The Neumann gap of a polyomino of 22 squares

· · A · · · ·
· · B · C · ·
D E F · G · ·
· H I · J K L
M N O P Q R ·
· · S · T U ·
· · V · · · ·

With ∂ψ/∂n = 0 on the boundary of these 22 unit squares, the continuum −∇² has λ₁ = 0. Bound λ₂. How good are the upper bounds from its area and moments?

Bounds are rounded outwards (lower ones down, upper ones up). Widths and ratios come from the printed bounds.

Let m be the mean of ψ on a square. Over adjacent pairs, Σ(m − m′)² ≤ ∫|∇ψ|², and the variance within the squares is at most ∫|∇ψ|²/π². Adding the variances between and within them gives 1/λ₂ ≤ 1/a + 1/π², where a is the gap of the squares' graph Laplacian.

Dropping EH, HN, KR and TU leaves a tree. Join every pair of squares by its path. By Cauchy–Schwarz, 22/a is at most the largest total length of the paths through one link.

link | smaller side | sizes | each side's summed distances to it | total length
OP | CGJKLPQRTU | 10, 12 | 24, 25 | 10×12 + 12×24 + 10×25 = 658
PQ | CGJKLQRTU | 9, 13 | 15, 37 | 9×13 + 13×15 + 9×37 = 645
IO | ABDEFHI | 7, 15 | 12, 40 | 7×15 + 15×12 + 7×40 = 565
FI | ABDEF | 5, 17 | 6, 56 | 5×17 + 17×6 + 5×56 = 467
JQ | CGJKL | 5, 17 | 6, 54 | 5×17 + 17×6 + 5×54 = 457
BF | AB | 2, 20 | 1, 76 | 2×20 + 20×1 + 2×76 = 212
EF | DE | 2, 20 | 1, 76 | 2×20 + 20×1 + 2×76 = 212
GJ | CG | 2, 20 | 1, 74 | 2×20 + 20×1 + 2×74 = 208
JK | KL | 2, 20 | 1, 74 | 2×20 + 20×1 + 2×74 = 208
QR | RU | 2, 20 | 1, 62 | 2×20 + 20×1 + 2×62 = 184
NO | MN | 2, 20 | 1, 56 | 2×20 + 20×1 + 2×56 = 172
OS | SV | 2, 20 | 1, 56 | 2×20 + 20×1 + 2×56 = 172
AB | A | 1, 21 | 0, 96 | 21 + 96 = 117
DE | D | 1, 21 | 0, 96 | 21 + 96 = 117
CG | C | 1, 21 | 0, 94 | 21 + 94 = 115
KL | L | 1, 21 | 0, 94 | 21 + 94 = 115
RU | U | 1, 21 | 0, 82 | 21 + 82 = 103
MN | M | 1, 21 | 0, 76 | 21 + 76 = 97
SV | V | 1, 21 | 0, 76 | 21 + 76 = 97
HI | H | 1, 21 | 0, 66 | 21 + 66 = 87
QT | T | 1, 21 | 0, 64 | 21 + 64 = 85

So a ≥ 11/329 and λ₂ ≥ 0.0333. The full Laplacian has the diagonal (1, 2, 1, 1, 3, 3, 2, 3, 3, 3, 3, 1, 1, 3, 4, 2, 4, 3, 2, 2, 2, 1). With 0.0648 taken off it, the pivots are 0.935, 0.866, 0.935, 0.935, 1.87, 1.24, 0.866, 2.17, 1.19, 1.78, 2.37, 0.514, 0.935, 1.04, 0.763, 0.624, 1.53, 0.831, −9.65, 1.56, 0.311, 0.0043. Only S's is negative, so a > 0.0648 and λ₂ ≥ 0.0643. From above, try a bilinear ψ with these corner values:

  ·   · −21 −21   ·   ·   ·   ·
  ·   · −20 −20  22  22   ·   ·
−16 −16 −17 −18  21  21   ·   ·
−17 −15 −14 −14  18  18  18  19
−13 −12 −11  −5  11  16  18  19
−13 −12  −8  −3  10  15  16   ·
  ·   ·  −6  −7  14  14  15   ·
  ·   ·  −7  −7   ·   ·   ·   ·

Summed from A to V, ∫|∇ψ|² = (6 + 40 + 6 + 10 + 28 + 76 + 54 + 60 + 306 + 184 + 16 + 6 + 6 + 60 + 220 + 1272 + 156 + 28 + 66 + 76 + 12 + 4)/6 = 1346/3, ∫ψ² = (15132 + 12676 + 16644 + 9220 + 8662 + 8968 + 13716 + 6114 + 4500 + 9016 + 11032 + 12324 + 5628 + 4188 + 1750 + 1014 + 6162 + 9520 + 1320 + 6352 + 8106 + 1642)/36 = 86843/18 and ∫ψ = 1/4. Without its mean, ψ gives λ₂ ≤ 0.0930. On triangles of diameter h, Crouzeix–Raviart elements with Liu's correction, and conforming linear ones, give these lower and upper bounds:

h | edges | lower | upper | width/upper | time
1 | 151 | 0.0712 | 0.0943 | 24% | 10 ms
1/2 | 566 | 0.0771 | 0.0865 | 11% | 30 ms
1/4 | 2188 | 0.0797 | 0.0835 | 4.6% | 50 ms
1/8 | 8600 | 0.0808 | 0.0823 | 1.8% | 0.4 s (also bounding λ₃ to λ₆)

From the picture's lower left corner, the centroid is (36/11, 73/22), the variances of x and y are 1051/363 and 3241/1452, and their covariance is −38/121. So 3x − y, less its mean, gives λ₂ ≤ 0.332, which is 4.0 times the table's 0.0823. The disc of equal area (Szegő–Weinberger) gives 1.8412²π/22 ≤ 0.485, or 5.9 times.